Lower bounds from spin-reflection positivity for a 12-site piece of the triangular lattice in the attractive Hubbard model

The sites, with one orbital each, lie on a triangular grid:

   1       2
 3   4   5   6   7
   8       9      10
    11  12

The 16 nearest-neighbour bonds are 3–4–5–6–7, 11–12, 1–3, 1–4, 2–5, 2–6, 3–8, 4–8, 5–9, 6–9, 7–10, 8–11 and 9–12. The Hamiltonian is H = −t Σ hᵢⱼ + U Σ nᵢ↑nᵢ↓, where hᵢⱼ = Σσ (c†ᵢσ cⱼσ + h.c.) hops along a bond. Here t = −1 and U = −8, so energies are in units of |t|.

E(N) is the lowest energy of this finite lattice model with N electrons. We certify E(14) and its even neighbours.

Bounds are rounded outwards (lower ones down, upper ones up), unless marked ≈. Differences and percentages come from the printed numbers, and errors marked < are rounded up.

Every multiplet of 14 electrons has a state with seven of each spin. Its amplitudes form a 792×792 matrix W, indexed by the up and down occupations a and b. H acts as L(W) = TW + WT + D∘W, where T is the one-body operator for seven spinless fermions, ∘ multiplies entries and D(a, b) = −8a·b. So D is minus a Gram matrix.

Replacing a Hermitian W by |W| can't raise that term and changes no other, so some lowest state has W₀ ⪰ 0 (Lieb). If W ≻ 0 and L(W) ⪰ eW, then E(14) tr(W₀W) = tr(W₀L(W)) ≥ e tr(W₀W). This matrix form of Barta's bound needs only 792×792 factorizations for 627,264 amplitudes. The one-electron levels are −2.214, −1.888, −1.570, −1.208, −0.811, −0.398, −0.280, 0.369, 1.068, 1.405, 2.455 and 3.072. W = 1 has L(W) = 2T − 56, so the lowest seven give e ≈ 2×(−8.369) − 56 = −72.738. The best determinant found gives −59.44859 and a converged Lanczos vector −60.90602. Errors below are measured from the latter, as shares of the correlation energy between the two, 1.45743.

The matrix exp(−βT) is a number-projected BCS state, and multiplying its entries by exp(−gD), a Gutzwiller factor, keeps it positive. With tr W² = 1 and δ = 10⁻⁷ added to the diagonal, the largest e and the Rayleigh quotient bracket E(14) (a dash is below −200):

β | g = 0 | g = 0.05 | g = 0.1 | g = 0.2 | g = 0.3
0.1 | [−67.1, −58.7] | [−68.7, −57.9] | [−69.9, −57.3] | [−72, −56.6] | [−73, −56.3]
0.2 | [−63.1, −59.98] | [−65.5, −59.3] | [−67.5, −58.5] | [−70.1, −57.2] | [−72, −56.5]
0.3 | [−74, −60.09] | [−63.0, −60.07] | [−65.4, −59.3] | [−68.9, −57.8] | [−70.9, −56.8]
0.5 | [−131, −58.5] | [−69.5, −60.26] | [−62.5, −60.30] | [−67.0, −58.6] | [−69.8, −57.3]
1 | [–, −54.1] | [−95, −58.4] | [−67.8, −60.36] | [−64.6, −59.8] | [−68.2, −58.0]
2 | [–, −51.0] | [−115, −56.3] | [−80, −59.3] | [−68.4, −60.08] | [−68.1, −58.4]

The best lower bound here, at β = 0.5 and g = 0.1, errs by 109%, and the best upper bound, at β = 1 and g = 0.1, by 37%. Lanczos vectors grown from W = 1 needn't be positive, so δ is tuned for their lower bounds.

steps | least eigenvalue of W | δ | E(14) ≥ | error | E(14) ≤ | error
4 | −0.004 | 0.03 | −63.42 | 172% | −60.220 | 47%
8 | −0.01 | 0.03 | −64.92 | 275% | −60.690 | 15%
12 | −0.008 | 0.03 | −66.71 | 398% | −60.833 | 5.0%
16 | −0.006 | 0.1 | −67.92 | 481% | −60.887 | 1.3%
24 | −6×10⁻⁴ | 0.003 | −64.64 | 256% | −60.90506 | 0.066%
32 | −2×10⁻⁴ | 0.001 | −62.96 | 141% | −60.90596 | 0.0041%
48 | 10⁻⁵ | 3×10⁻⁵ | −61.12 | 15% | −60.90602 | <0.0007%

After 162 Lanczos steps, W's eigenvalues begin 0.405, 0.321, 0.231, 0.206 and 0.192. With δ = 10⁻⁹ it proves −60.90604 ≤ E(14) ≤ −60.90602, in 8.9 s. Other sectors go the same way.

N | size of W | free electrons | E(N) ≥ | E(N) ≤ | E(N) − E(N − 2)
8 | 495 | −13.760 | −35.9958 | −35.9957 | –
10 | 792 | −15.382 | −44.4736 | −44.4734 | [−8.4779, −8.4776]
12 | 924 | −16.178 | −52.8108 | −52.8107 | [−8.3374, −8.3371]
14 | 792 | −16.738 | −60.9061 | −60.9060 | [−8.0954, −8.0952]
16 | 495 | −16.000 | −68.7012 | −68.7011 | [−7.7952, −7.7950]
18 | 220 | −13.864 | −76.1749 | −76.1748 | [−7.4738, −7.4736]

So at N = 14 the next pair costs 0.3000 to 0.3004 more than the last, against 1.298 for free electrons.